Cluster expansion of a lattice gas on the sodalite net: how to share the energy among clusters

The infinite sodalite net has sites (2,1,0), (1,2,0), (2,0,1), (0,2,1), (1,0,2), (0,1,2), repeated with periods (2,2,2), (2,−2,2) and (−2,2,2), with metric R² = x² + y² + z². Each site has an occupation n = 0 or 1, and H = Σ V nᵢnⱼ + Σ W nᵢnⱼnₖ − Σ μ nᵢ, counting each pair once, with couplings labelled by symmetry class. W acts on every image of the right triangle (2,−1,0), (2,1,0), (2,0,1) (2 per site).

class | R² | example | pairs per site
1 | 2 | (2,1,0) to (1,2,0) | 2

Bound the ground-state energy per site, E₀, for (V₁, W, μ) = (4, −1, 5) and (8, −3, 22).

With spatial averages θ = ⟨n⟩, P = ⟨nᵢnⱼ⟩ and T = ⟨nᵢnⱼnₖ⟩, the energy per site is E = 2V₁P₁ + 2WT − μθ. If a cluster's energy ε averages to E over its symmetry images, then E₀ ≥ min ε. Equal shares divide each coefficient by the number of such terms in the cluster. Optimized shares, from a linear program, move weight between terms that are congruent under the lattice's symmetries. Consistent marginals also allow differences of congruent products that are not in H, which average to zero too. Every bound is checked exactly on all states. The clusters need not be nested, and a site's letter also stands for its value.

sites | cluster | terms in θ, P₁, T | states up to symmetry
4 | a (2,0,−1), b (2,−1,0), c (2,1,0), d (2,0,1) | 4, 4, 4 | 6
7 | a (2,0,−1), b (2,−1,0), c (2,1,0), d (1,2,0), e (3,2,0), f (2,3,0), g (2,0,1) | 7, 8, 8 | 42
8 | a (−2,0,−1), b (2,0,−1), c (−2,−1,0), d (2,−1,0), e (−2,1,0), f (2,1,0), g (−2,0,1), k (2,0,1) | 8, 8, 8 | 34
11 | a (2,0,−1), b (2,4,−1), c (1,−2,0), d (3,−2,0), e (2,−1,0), f (2,1,0), g (1,2,0), k (3,2,0), l (2,3,0), m (2,0,1), o (2,4,1) | 11, 12, 10 | 420
12 | a (2,0,−1), b (0,2,−1), c (2,−1,0), d (2,1,0), e (−1,2,0), f (1,2,0), g (2,0,1), k (0,2,1), l (0,−1,2), m (−1,0,2), o (1,0,2), p (0,1,2) | 12, 15, 12 | 720

The 4-site cluster can be checked by hand. The table below lists its states up to symmetry, with their sums of the terms in θ, P₁, T, and their energies.
For (4, −1, 5), equal shares for (θ, P₁, T) are (−5/4, 2, −1/2), which gives ε₁ ≥ −5/2.
For (8, −3, 22), equal shares are (−11/2, 4, −3/2), which gives ε₂ ≥ −12.

abcd | sums of its terms | 4ε₁ | 2ε₂
0000 | 0, 0, 0 | 0 | 0
0001 | 1, 0, 0 | −5 | −11
0011 | 2, 1, 0 | −2 | −14
0110 | 2, 0, 0 | −10 | −22
0111 | 3, 2, 1 | −1 | −20
1111 | 4, 4, 4 | 4 | −24

For (4, −1, 5), take particles only at (1,2,0), (3,2,0), (2,0,1), (0,1,2), (0,3,2), (2,0,3), with periods (4,0,0), (0,4,0), (0,0,4) (12-site cell, space group Pm-3n). Its moments (θ, P₁, T) are (1/2, 0, 0), so E₀ ≤ −5/2. The table gives a lowest state of each cluster under equal shares, and its lower bounds. Gaps, in brackets, are relative to the ordering energy (a uniformly random configuration’s energy minus this one’s), −3/4 + 5/2 = 7/4. Consistent marginals gain nothing over optimized shares on these clusters. An entry “same” repeats the bound to its left.

sites | lowest state | equal | optimized
4 | 0110 | −5/2 | same
7 | 1001101 | −20/7 (20%) | −5/2
8 | 00111100 | −5/2 | same
11 | 11110011011 | −40/11 (65%) | −5/2
12 | 011100010110 | −5/2 | same

So E₀ = −5/2. On 7 sites equal shares pick 1001101, which, averaged over the cluster's symmetries, gives ⟨b⟩ = 0 but ⟨a⟩ = 1, although these are congruent.

For (8, −3, 22), take the full lattice. Its moments are (1, 1, 1), so E₀ ≤ −12. Gaps, in brackets, are relative to the ordering energy, −31/4 + 12 = 17/4. Consistent marginals gain nothing over optimized shares on these clusters.

sites | lowest state | equal | optimized
4 | 1111 | −12 | same
7 | 1001101 | −88/7 (13%) | −12
8 | 11111111 | −12 | same
11 | 11110011011 | −16 (94%) | −12
12 | 111111111111 | −12 | same

So E₀ = −12. On 7 sites equal shares pick 1001101, which gives ⟨c⟩ = 0 but ⟨a⟩ = 1.

The linear programs for the two largest clusters took 0.1 s on 11 sites and 0.2 s on 12 sites.